The spinless Salpeter equation for two quarks of mass 1.6 GeV in a Cornell potential with a softened coupling

In the continuum in three dimensions (ħ = c = 1, r in GeV⁻¹), H = 2√(p² + 2.56) + V(r), with V = −0.6(1 − e^(−r))/r + 0.16r. Bound the lowest level E for ℓ = 0, 1 and 2. Gaps are relative to the kinetic energy, without the rest mass.

Bounds are rounded outwards (lower ones down, upper ones up). Gaps and other percentages come from the printed numbers.

Two local substitutes for the root give lower bounds. One is Herbst's inequality, which in the sector ℓ is |p| ≥ C/r with C = 2Γ(ℓ/2 + 1)²/Γ(ℓ/2 + ½)². It's applied after √(p² + 2.56) ≥ s|p| + 1.6√(1 − s²) for any s in [0, 1]. The other uses that the square root is operator monotone: for any φ(r), 2.56 + p² ≥ M = 2.56 + φ′ + (2ℓ + 2)φ/r − φ², so H ≥ V + 2√M if M ≥ 0. From above, the root lies below each tangent (2.56 + p² + μ²)/(2μ), which gives a Schrödinger operator, and Ritz's method can take it exactly in momentum space. All bounds are proved in interval arithmetic. Brackets show the gap to the best bound on the other side.

For ℓ = 0, where the kinetic energy is about 0.262 (uncertified):
- With C = 2/π and s = 0.33, V + 0.66C/r ≥ 0.1926, with its minimum at r ≈ 1.2, and the mass adds about 3.0207, so E ≥ 3.213 (116%).
- φ = 1.25r/(2 + r) gives M = 2.56 + 3.75/(2 + r) − 1.25r/(2 + r)² − 1.5625r²/(2 + r)² and E ≥ 3.496 (7.6%), tightest at r ≈ 2.0.
- φ = 1.52r/(2 + r) − 0.1747r e^(−0.5r) gives M = 2.56 + 4.56/(2 + r) − 0.5241e^(−0.5r) + 0.08735r e^(−0.5r) − 1.52r/(2 + r)² − 2.3104r²/(2 + r)² + 0.531088r²e^(−0.5r)/(2 + r) − 0.03052009r²e^(−r) and E ≥ 3.5139 (0.76%), tightest at r ≈ 1.3 and 3.4.
- The best φ solves a Klein–Gordon problem: a validated node count shows 2.56 + p² ≥ max(3.51522 − V, 0)²/4, so E ≥ 3.51522 (0.25%).
- The nonrelativistic tangent μ = 1.6 adds 3.2 to the level of p²/1.6 + V, at most 0.333285, so E ≤ 3.53329 (6.9%).
- The tangent μ = 1.73 adds about 3.209769 to the level of p²/1.73 + V, at most 0.313604, so E ≤ 3.52338 (3.1%).
- The radial function e^(−0.7r) has ⟨V⟩ = 221/3360 ≈ 0.065774 and ⟨p²⟩ = 0.49, so Jensen's inequality would put its kinetic term below 3.492850. Its momentum density, ∝ p²/(p² + 0.49)⁴, gives about 3.472726, so E ≤ 3.53850 (8.9%).
- Polynomials of 4, 6 and 8 terms times e^(−1.5r) give E ≤ 3.5159043, 3.5158785 and 3.5158785 (1.1 s).
So 3.51522 ≤ E ≤ 3.5158785, a gap of 0.25%. The last Ritz step gained under 0.1% of that.

For ℓ = 1, where the kinetic energy is about 0.346 (uncertified):
- With C = π/2 and s = 0.4, V + 0.8C/r ≥ 0.6796, with its minimum at r ≈ 2.3, and the mass adds about 2.9328, so E ≥ 3.612 (65%).
- φ = 1.2r/(2 + r) gives M = 2.56 + 6/(2 + r) − 1.2r/(2 + r)² − 1.44r²/(2 + r)² and E ≥ 3.809 (8.0%), tightest at r ≈ 2.9.
- φ = 1.47r/(2 + r) − 0.2208r e^(−0.5r) gives M = 2.56 + 7.35/(2 + r) − 1.104e^(−0.5r) + 0.1104r e^(−0.5r) − 1.47r/(2 + r)² − 2.1609r²/(2 + r)² + 0.649152r²e^(−0.5r)/(2 + r) − 0.04875264r²e^(−r) and E ≥ 3.8342 (0.68%), tightest at r ≈ 1.6 and 3.8.
- The best φ gives E ≥ 3.83609 (0.14%).
- The nonrelativistic tangent μ = 1.6 adds 3.2 to the level of p²/1.6 + V, at most 0.661123, so E ≤ 3.86113 (7.2%).
- The tangent μ = 1.77 adds about 3.216328 to the level of p²/1.77 + V, at most 0.627701, so E ≤ 3.84403 (2.3%).
- The radial function r e^(−0.79r) has ⟨V⟩ ≈ 0.302664 and ⟨p²⟩ = 0.6241, so Jensen's inequality would put its kinetic term below 3.568810. Its momentum density, ∝ p⁴/(p² + 0.6241)⁶, gives about 3.552664, so E ≤ 3.85533 (5.6%).
- Polynomials of 4, 6 and 8 terms times r e^(−1.5r) give E ≤ 3.8366261, 3.8365676 and 3.8365674 (1.4 s).
So 3.83609 ≤ E ≤ 3.8365674, a gap of 0.14%. The last Ritz step gained under 0.1% of that.

For ℓ = 2, where the kinetic energy is about 0.416 (uncertified):
- With C = 8/π and s = 0.44, V + 0.88C/r ≥ 1.0319, with its minimum at r ≈ 3.3, and the mass adds about 2.8736, so E ≥ 3.905 (45%).
- φ = 1.2r/(2 + r) gives M = 2.56 + 8.4/(2 + r) − 1.2r/(2 + r)² − 1.44r²/(2 + r)² and E ≥ 4.061 (7.4%), tightest at r ≈ 3.7.
- φ = 1.44r/(2 + r) − 0.253r e^(−0.5r) gives M = 2.56 + 10.08/(2 + r) − 1.771e^(−0.5r) + 0.1265r e^(−0.5r) − 1.44r/(2 + r)² − 2.0736r²/(2 + r)² + 0.72864r²e^(−0.5r)/(2 + r) − 0.064009r²e^(−r) and E ≥ 4.0876 (1.0%), tightest at r ≈ 4.3.
- The best φ gives E ≥ 4.09142 (0.094%).
- The nonrelativistic tangent μ = 1.6 adds 3.2 to the level of p²/1.6 + V, at most 0.923675, so E ≤ 4.12368 (7.8%).
- The tangent μ = 1.81 adds about 3.224365 to the level of p²/1.81 + V, at most 0.874813, so E ≤ 4.09918 (1.9%).
- The radial function r² e^(−0.87r) has ⟨V⟩ ≈ 0.481090 and ⟨p²⟩ = 0.7569, so Jensen's inequality would put its kinetic term below 3.642472. Its momentum density, ∝ p⁶/(p² + 0.7569)⁸, gives about 3.627460, so E ≤ 4.10855 (4.1%).
- Polynomials of 4, 6 and 8 terms times r² e^(−2r) give E ≤ 4.10843, 4.09195 and 4.09181 (1.4 s).
So 4.09142 ≤ E ≤ 4.09181, a gap of 0.094%. The last Ritz step gained 36% of that.

The step from ℓ = 0 to ℓ = 1 is therefore between 0.3202 and 0.3214 GeV.